Partition function of an Ising ferromagnet on a preferential-attachment graph

Spins σ = ±1 on sites a to h have H = −ΣJσσ′ over 12 bonds.
J = 1: ac, ad, bc, be, bf, cg, ch, ef, gh
J = 2: cd
J = 3: ae, eg
Bound ln Z at kT = 4.

Bounds are rounded outwards (lower ones down, upper ones up), and the gaps between them come from the printed numbers.

As a trial state, keep only the tree ac, ae, be, cd, ch, ef, eg. Correlations multiply along it, with t₁ = tanh(1/4) = 0.2449, t₂ = tanh(1/2) = 0.4621 and t₃ = tanh(3/4) = 0.6351, so the other bonds' J⟨σσ⟩ are: ad via c, t₁t₂; bc via ea, t₁²t₃; bf via e, t₁²; cg via ae, t₁t₃²; gh via eac, t₁²t₃². Gibbs–Bogoliubov adds (t₁² + t₁t₂ + t₁²t₃ + t₁t₃² + t₁²t₃²)/T to 8 ln 2 + 4 ln cosh(1/4) + 2 ln cosh(3/4) + ln cosh(1/2), so ln Z ≥ 6.389. Retuning the tree's correlations gives 6.456, with ac moving most, to 0.56.

If a random tree contains each bond with probability ρ, then H is the mean of tree models with couplings J/ρ, and convexity bounds ln Z from above. With the two trees
ac, ae, bc, bf, cd, eg, gh
ad, ae, be, cg, ch, ef, eg
equally likely, ln Z ≤ 8 ln 2 + (9/2) ln cosh(1/2) + 2 ln cosh(3/4) + (1/2) ln cosh(1) ≤ 6.820. Weighting all spanning trees by Π|J| makes ρ = |J| times the effective resistance: it runs from 69/187 on ac to 148/187 on eg. That gives 6.864.

Any n sites can hold Σρ ≤ n − 1, and within that limit the best ρ evens out |J|/ρ. Taking the densest part each time, and then contracting it, gives ae, eg, with Σ|J| = 6 for two tree bonds; then ac, ad, cd, cg, with Σ|J| = 5 for two tree bonds; then the rest, with Σ|J| = 6 for three tree bonds. So ln Z ≤ 8 ln 2 + 2 ln cosh(3/4) + 2 ln cosh(5/8) + 3 ln cosh(1/2) ≤ 6.790, whatever the signs.

Splitting Z by the relative signs of some spins merges them into one, which feels the sum of their fields. Each line bounds one branch's ln Z with its own best ρ, after any constant ΣJσσ′/T among the merged spins.
c = e: field 4a + 2b + 2d + f + 4g + h; 7 ln 2 + 2 ln cosh(1) + ln cosh(3/4) + 3 ln cosh(1/2) ≤ 6.339
c = −e: field −2a + 2d − f − 2g + h; 7 ln 2 + 2 ln cosh(5/8) + 2 ln cosh(1/2) + 2 ln cosh(1/4) ≤ 5.522
c = e = a: field 2b + 3d + f + 4g + h; 1 + 6 ln 2 + ln cosh(1) + ln cosh(3/4) + 3 ln cosh(1/2) ≤ 6.2113
c = e = −a: field 2b + d + f + 4g + h; −1 + 6 ln 2 + ln cosh(1) + 3 ln cosh(1/2) + ln cosh(1/4) ≤ 3.9840
c = −e = a: field 3d − f − 2g + h; −1/2 + 6 ln 2 + ln cosh(3/4) + 2 ln cosh(1/2) + 2 ln cosh(1/4) ≤ 4.2193
c = −e = −a: field d − f − 2g + h; 1/2 + 6 ln 2 + 2 ln cosh(1/2) + 3 ln cosh(1/4) ≤ 4.9920
c = e = a = g: field 2b + 3d + f + 2h; 2 + 5 ln 2 + ln cosh(3/4) + 3 ln cosh(1/2) ≤ 6.085
c = e = a = −g: field 2b + 3d + f; 5 ln 2 + ln cosh(3/4) + 2 ln cosh(1/2) ≤ 3.965
c = e = −a = g: field 2b + d + f + 2h; 5 ln 2 + 3 ln cosh(1/2) + ln cosh(1/4) ≤ 3.858
c = e = −a = −g: field 2b + d + f; −2 + 5 ln 2 + 2 ln cosh(1/2) + ln cosh(1/4) ≤ 1.737
c = −e = a = g: field 3d − f + 2h; −1 + 5 ln 2 + ln cosh(3/4) + ln cosh(1/2) + 2 ln cosh(1/4) ≤ 2.906
c = −e = a = −g: field 3d − f; 5 ln 2 + ln cosh(3/4) + 2 ln cosh(1/4) ≤ 3.786
c = −e = −a = g: field d − f + 2h; 5 ln 2 + ln cosh(1/2) + 3 ln cosh(1/4) ≤ 3.679
c = −e = −a = −g: field d − f; 1 + 5 ln 2 + 3 ln cosh(1/4) ≤ 4.559
The table sums Z over these branches and those of further splits, giving each its own retuned tree for the lower bound. The spins are picked greedily for the upper bound, in an untimed search. Gaps are relative to ln Z − 8 ln 2, which by enumeration is 1.042.
spins merged | ln Z ≥ | ln Z ≤ | gap | time
ce | 6.545 | 6.705 | 15% | 0.06 s
cea | 6.557 | 6.643 | 8.3% | 0.08 s
ceag | 6.571 | 6.610 | 3.7% | 0.08 s
ceagb | 6.586 | 6.587 | 0.096% | 0.02 s

Of three rings of 3 bonds, none is frustrated; of three rings of 4 bonds, none is frustrated. Enumeration gives the levels −17 (×2), −13 (×4), −11 (×6), −9 (×2), … and ln Z = 6.587. Bethe's choice ρ = 1 gives 6.460, which the bounds already show to be too low. At other temperatures, without branching, ln Z is bounded as follows.
T | tree ≥ | exact | reweighted ≤
16 | 5.59 | 5.61 | 5.63
8 | 5.75 | 5.80 | 5.88
2 | 9.58 | 9.64 | 9.83
1 | 17.73 | 17.74 | 17.77